Is there a gap in a qutrit chain with the moves 01 ↔ 10, 02 ↔ 22 and 11 ↔ 20?

Each site of an infinite chain has the states |0⟩, |1⟩, |2⟩, and H = Σhᵢ, where hᵢ acts on 2 consecutive sites as 2P₁ + 3P₂ + P₃ + P₄, with orthogonal projectors on
P₁: |01⟩ − |10⟩
P₂: 3|02⟩ − 2|22⟩
P₃: |11⟩ − 3|20⟩
P₄: the span of |12⟩, |21⟩
Bound Δ, the infimum of the positive spectrum over all finite defects and domain walls between zero-energy states.

Lower bounds on the levels εₘ are rounded down.

Up to period 3, the repeating pattern on which no term acts is 0.

On 3 sites, h₁+h₂ splits the strings on which it acts into connected classes:
001 010 100: [[1,−1,0], [−1,2,−1], [0,−1,1]], eigenvalues 0, 1, 3
002 022 112 202 222: [[270,−180,0,0,0], [−180,390,0,0,−180], [0,0,143,−39,0], [0,0,−39,387,−180], [0,−180,0,−180,240]]/130, eigenvalues 0.132, 1.05, 1.55, 3.50, …
011 020 101 110 200 211 220: [[143,−39,−130,0,0,0,0], [−39,387,0,0,0,0,−180], [−130,0,260,−130,0,0,0], [0,0,−130,143,−39,0,0], [0,0,0,−39,117,0,0], [0,0,0,0,0,143,−39], [0,−180,0,0,0,−39,237]]/130, characteristic polynomial (10x² − 20x + 9)(1300x⁵ − 11700x⁴ + 35230x³ − 40690x² + 15834x − 243), eigenvalues 0.0160, (10 − √10)/10, 0.819, 1.19, …
012 102 122: [[26,−13,0], [−13,40,−18], [0,−18,25]]/13, characteristic polynomial 13x³ − 91x² + 169x − 79, eigenvalues 0.714, 1.97, 4.31
021 221: [[40,−18], [−18,25]]/13, eigenvalues 1, 4
111 120 201 210: [[2,−3,−3,0], [−3,19,0,0], [−3,0,19,−10], [0,0,−10,20]]/10, characteristic polynomial (x − 1)(100x³ − 500x² + 619x − 47), eigenvalues 0.0812, 1, 1.95, 2.97
121 (and 1 more with this spectrum): 2

Lower bounds. Let εₘ be the least nonzero level of m consecutive terms with open ends. Terms more than 1 apart commute, so their products are ≥ 0, and ‖h‖ ≤ 3. Squaring the block and adding its translates, as Knabe did, then gives Δ ≥ (mεₘ − 3)/(m − 1), which no length below makes positive. A semidefinite program also looks for a γ for which H² − γH splits into positive m-term pieces and positive distant products, so Δ ≥ γ.
m | largest matrix | εₘ ≥ | in the class of | unknowns in the program | γ | seconds
2 | 7 | 0.0159 | 011 | 5 | fails (≈ −1.5) | 0.03
3 | 22 | 0.0177 | 0011 | 67 | fails (≈ −0.029) | 0.04
4 | 67 | 0.0166 | 00011 | – | not run | 0.01
5 | 202 | 0.0150 | 000011 | – | not run | 0.07

Upper bounds. H maps a finite defect in such patterns only to other shapes and positions of it, and any positive level among these is at least Δ (z is the Bloch phase per step, tried at ±1). A search of hundreds of defects for low levels gave this example:
- …000 1 000… only hops, in steps of 1. On it H = 2 − z − z⁻¹. Its rank is 0 at z = 1 but 1 at z = −1. So a band rises continuously from zero, as about 1.0 times the squared change in wave number.

Hence Δ = 0, and no block of any length could give a positive bound.